One electron on the bare nuclei of C₆H₇NO (SMILES OCc1ccccn1)

The 15 nuclei of C₆H₇NO are fixed by this idealized Z-matrix, in bohr and degrees:
O1
C2 O1 2.7
C3 C2 2.85 O1 111
C4 C3 2.65 C2 120 O1 180
C5 C4 2.65 C3 119 C2 180
C6 C5 2.65 C4 119 C3 0
C7 C6 2.6 C5 118 C4 0
N8 C7 2.55 C6 124 C5 0
H9 O1 1.85 C2 105 C3 0
H10 C2 2.05 O1 108 H9 120
H11 C2 2.05 O1 108 H9 −120
H12 C4 2.05 C3 121 C2 0
H13 C5 2.05 C4 120 C3 180
H14 C6 2.05 C5 121 C4 180
H15 C7 2.05 C6 121 C5 180
One nonrelativistic electron in ℝ³ has H = −½Δ − Σ Zᵢ/rᵢ in atomic units. We enclose the deepest levels of this ion, C₆H₇NO⁵⁷⁺.

Bounds are rounded outwards (lower ones down, upper ones up). Percentages come from the printed numbers.

Near a nucleus Z, the other 14 attract by Φ + U₁ + U₂ + …, where the multipole Uₗ has the angular mean square (Mₗrˡ)²/(2l+1), so M₁ is the field. Its 1s level should be near e = −Z²/2 − Φ. Distances are shown rounded, but all sums use them unrounded.
O1: Φ = 6/2.7 + 6/4.57 + 6/7.05 + 6/9.14 + 6/9.36 + 6/7.59 + 7/5.04 + 1/1.85 + 2×1/3.86 + 1/7.80 + 1/11.0 + 1/11.3 + 1/8.60 ≈ 9.345, so e ≈ −41.345. The fields, 0.82 from C2, 0.29 from H9, 0.29 from C3, 0.28 from N8 and 10 more, combine to M₁ = 1.76; M₂ = 0.360 and M₃ = 0.163.
C2: Φ = 8/2.7 + 6/2.85 + 6/4.76 + 6/7.19 + 6/8.07 + 6/6.99 + 7/4.64 + 1/3.65 + 2×1/2.05 + 1/5.18 + 1/8.84 + 1/10.1 + 1/8.53 ≈ 12.044, so e ≈ −30.044. The fields, 1.1 from O1, 0.74 from C3, 0.32 from N8, 0.26 from C4 and 10 more, combine to M₁ = 1.40; M₂ = 0.354 and M₃ = 0.281.
C3: Φ = 8/4.57 + 6/2.85 + 6/2.65 + 6/4.57 + 6/5.22 + 6/4.38 + 7/2.55 + 1/4.29 + 2×1/4.03 + 1/4.10 + 1/6.43 + 1/7.27 + 1/6.19 ≈ 14.119, so e ≈ −32.119. The fields, 1.1 from N8, 0.85 from C4, 0.74 from C2, 0.38 from O1 and 10 more, combine to M₁ = 0.673; M₂ = 0.657 and M₃ = 0.295.
C4: Φ = 8/7.05 + 6/4.76 + 2×6/2.65 + 6/4.57 + 6/5.16 + 7/4.54 + 1/6.94 + 2×1/5.32 + 1/2.05 + 1/4.08 + 1/6.44 + 1/7.20 ≈ 12.489, so e ≈ −30.489. The fields, 0.85 from C3, 0.85 from C5, 0.34 from N8, 0.29 from C6 and 10 more, combine to M₁ = 1.54; M₂ = 0.551 and M₃ = 0.240.
C5: Φ = 8/9.14 + 6/7.19 + 6/4.57 + 2×6/2.65 + 6/4.50 + 7/5.27 + 1/8.60 + 2×1/7.81 + 1/4.08 + 1/2.05 + 1/4.10 + 1/6.39 ≈ 11.719, so e ≈ −29.719. The fields, 0.85 from C4, 0.85 from C6, 0.30 from C7, 0.29 from C3 and 10 more, combine to M₁ = 1.64; M₂ = 0.509 and M₃ = 0.240.
C6: Φ = 8/9.36 + 6/8.07 + 6/5.22 + 6/4.57 + 6/2.65 + 6/2.6 + 7/4.55 + 1/8.32 + 2×1/8.97 + 1/6.43 + 1/4.10 + 1/2.05 + 1/4.06 ≈ 11.650, so e ≈ −29.650. The fields, 0.89 from C7, 0.85 from C5, 0.34 from N8, 0.29 from C4 and 10 more, combine to M₁ = 1.67; M₂ = 0.516 and M₃ = 0.248.
C7: Φ = 8/7.59 + 6/6.99 + 6/4.38 + 6/5.16 + 6/4.50 + 6/2.6 + 7/2.55 + 1/6.24 + 2×1/8.14 + 1/7.21 + 1/6.38 + 1/4.06 + 1/2.05 ≈ 12.268, so e ≈ −30.268. The fields, 1.1 from N8, 0.89 from C6, 0.31 from C3, 0.30 from C5 and 10 more, combine to M₁ = 1.69; M₂ = 0.602 and M₃ = 0.287.
N8: Φ = 8/5.04 + 6/4.64 + 2×6/2.55 + 6/4.54 + 6/5.27 + 6/4.55 + 1/3.79 + 2×1/5.96 + 1/6.40 + 1/7.32 + 1/6.39 + 1/3.89 ≈ 12.665, so e ≈ −37.165. The fields, 0.92 from C7, 0.92 from C3, 0.31 from O1, 0.29 from C4 and 10 more, combine to M₁ = 1.58; M₂ = 0.613 and M₃ = 0.231.

Cutting space into disjoint balls and their exterior, with Neumann conditions, lowers every level. For a nucleus alone in a ball of radius d, the slopes of hydrogen's regular s and p solutions at Zd give floors, in units of Z²: O (d = 1) has its first two levels above −0.501×64 and −0.159×64; N (d = 0.8) has its first two levels above −0.503×49 and −0.181×49; C (d = 0.9) has its first two levels above −0.504×36 and −0.183×36; H (d = 0.5) has no level under −3.056. In C3's ball the others attract by at most Σ Z/(distance − 0.9) ≈ 8/3.67 + 6/1.95 + 6/1.75 + 6/3.67 + 6/4.32 + 6/3.48 + 7/1.65 + 1/3.39 + 2×1/3.13 + 1/3.20 + 1/5.53 + 1/6.37 + 1/5.29, which rounds up to 19.5. The exterior's potential is harmonic, so it is lowest on some ball's surface. For each ball, here are that attraction, the floors under its first two levels, and the floor under the potential on its surface.
ball | others | first | second | surface
O1 | 12.7 | −44.8 | −22.9 | −20.7
C2 | 16.5 | −34.7 | −23.1 | −23.2
C3 | 19.5 | −37.7 | −26.1 | −26.2
C4 | 16.9 | −35.1 | −23.5 | −23.6
C5, C6 | 15.8 | −34.0 | −22.4 | −22.5
C7 | 16.8 | −35.0 | −23.4 | −23.5
N8 | 16.4 | −41.1 | −25.3 | −25.2
H9 (the worst H) | 16.0 | −19.1 | – | −18.0
So at most 8 levels lie under ρ = −26.2, set by C3's surface, and the ground energy is at least −44.8, against −1682 for the united atom.

With that count, Temple's lower bound lies about σ²/(−26.2 − e) under the energy of a trial function with variance σ². A plain 1s has σ² ≈ M₁²/Z² + 9M₂²/2Z⁴ + 45M₃²/Z⁶. The factor 1 + Σ Uₗ(1/(lZ²) + r/((l+1)Z)), over l ≤ L, cancels those multipoles and gains about 9M₁²/4Z⁴ + 15M₂²/2Z⁶ + 525M₃²/8Z⁸.
O1: σ² ≈ 1.76²/64 + 0.360²/910 + 0.163²/5825 ≈ 0.049, and with every remainder bounded it is at most 0.049, costing 0.049/15.1 = 0.0032. Polarizing gains 0.0017 + 3.7×10⁻⁶ + 1.0×10⁻⁷, and leaves σ² ≤ 0.00023, 2.9×10⁻⁵, 2.3×10⁻⁵ for L = 1, 2, 3.
C2: σ² ≈ 1.40²/36 + 0.354²/288 + 0.281²/1037 ≈ 0.055, and with every remainder bounded it is at most 0.056, costing 0.056/3.84 = 0.015. Polarizing gains 0.0034 + 2.0×10⁻⁵ + 3.1×10⁻⁶, and leaves σ² ≤ 0.00070, 0.00022, 0.00012 for L = 1, 2, 3.
C3: σ² ≈ 0.673²/36 + 0.657²/288 + 0.295²/1037 ≈ 0.014, and with every remainder bounded it is at most 0.015, costing 0.015/5.92 = 0.0025. Polarizing gains 0.00079 + 6.9×10⁻⁵ + 3.4×10⁻⁶, and leaves σ² ≤ 0.0018, 0.00012, 1.8×10⁻⁵ for L = 1, 2, 3.
C4: σ² ≈ 1.54²/36 + 0.551²/288 + 0.240²/1037 ≈ 0.067, and with every remainder bounded it is at most 0.068, costing 0.068/4.29 = 0.016. Polarizing gains 0.0041 + 4.9×10⁻⁵ + 2.3×10⁻⁶, and leaves σ² ≤ 0.0015, 0.00023, 0.00016 for L = 1, 2, 3.
C5: σ² ≈ 1.64²/36 + 0.509²/288 + 0.240²/1037 ≈ 0.076, and with every remainder bounded it is at most 0.076, costing 0.076/3.52 = 0.022. Polarizing gains 0.0047 + 4.2×10⁻⁵ + 2.3×10⁻⁶, and leaves σ² ≤ 0.0014, 0.00026, 0.00019 for L = 1, 2, 3.
C6: σ² ≈ 1.67²/36 + 0.516²/288 + 0.248²/1037 ≈ 0.078, and with every remainder bounded it is at most 0.079, costing 0.079/3.45 = 0.023. Polarizing gains 0.0048 + 4.3×10⁻⁵ + 2.4×10⁻⁶, and leaves σ² ≤ 0.0015, 0.00028, 0.00021 for L = 1, 2, 3.
C7: σ² ≈ 1.69²/36 + 0.602²/288 + 0.287²/1037 ≈ 0.081, and with every remainder bounded it is at most 0.082, costing 0.082/4.07 = 0.020. Polarizing gains 0.0050 + 5.8×10⁻⁵ + 3.2×10⁻⁶, and leaves σ² ≤ 0.0018, 0.00034, 0.00023 for L = 1, 2, 3.
N8: σ² ≈ 1.58²/49 + 0.613²/534 + 0.231²/2614 ≈ 0.052, and with every remainder bounded it is at most 0.053, costing 0.053/11.0 = 0.0048. Polarizing gains 0.0023 + 2.4×10⁻⁵ + 6.1×10⁻⁷, and leaves σ² ≤ 0.00080, 7.4×10⁻⁵, 4.6×10⁻⁵ for L = 1, 2, 3.

Lehmann's method treats the 8 functions together: if (H−λ)(H−ρ) is negative on the span of m of them, m levels lie between λ and ρ. Terms between sites are bounded by Cauchy–Schwarz. This and Ritz's upper bounds take 1.4 s of interval arithmetic. The table has each level's enclosure without polarization, its widths before rounding as L grows, and the best enclosure.
level | near | L=0 | widths at L=1, 2, 3 | best | width/Φ
1 | O1 | [−41.3486, −41.3452] | 1×10⁻⁵, 2×10⁻⁶, 1×10⁻⁶ | [−41.346997, −41.346995] | 2×10⁻⁵%
2 | N8 | [−37.1699, −37.1650] | 7×10⁻⁵, 6×10⁻⁶, 4×10⁻⁶ | [−37.167443, −37.167438] | 4×10⁻⁵%
3 | C3 | [−32.1216, −32.1191] | 0.0003, 2×10⁻⁵, 3×10⁻⁶ | [−32.120038, −32.120033] | 4×10⁻⁵%
4 | C4 | [−30.505, −30.488] | 0.0003, 5×10⁻⁵, 3×10⁻⁵ | [−30.49304, −30.49300] | 0.0003%
5 | C7 | [−30.288, −30.267] | 0.0004, 8×10⁻⁵, 5×10⁻⁵ | [−30.27275, −30.27268] | 0.0006%
6 | C2 | [−30.059, −30.044] | 0.0002, 5×10⁻⁵, 3×10⁻⁵ | [−30.04780, −30.04777] | 0.0002%
7 | C5 | [−29.741, −29.718] | 0.0004, 8×10⁻⁵, 6×10⁻⁵ | [−29.72368, −29.72361] | 0.0006%
8 | C6 | [−29.673, −29.649] | 0.0004, 9×10⁻⁵, 7×10⁻⁵ | [−29.65491, −29.65483] | 0.0007%

The C levels spread over at least 2.46, from C3 up to C6. To more digits C7's e is in [−30.2676365, −30.2676364], so level 5 lies between 0.00504 and 0.00512 below it. The balls' −44.8 was 8.4% too low.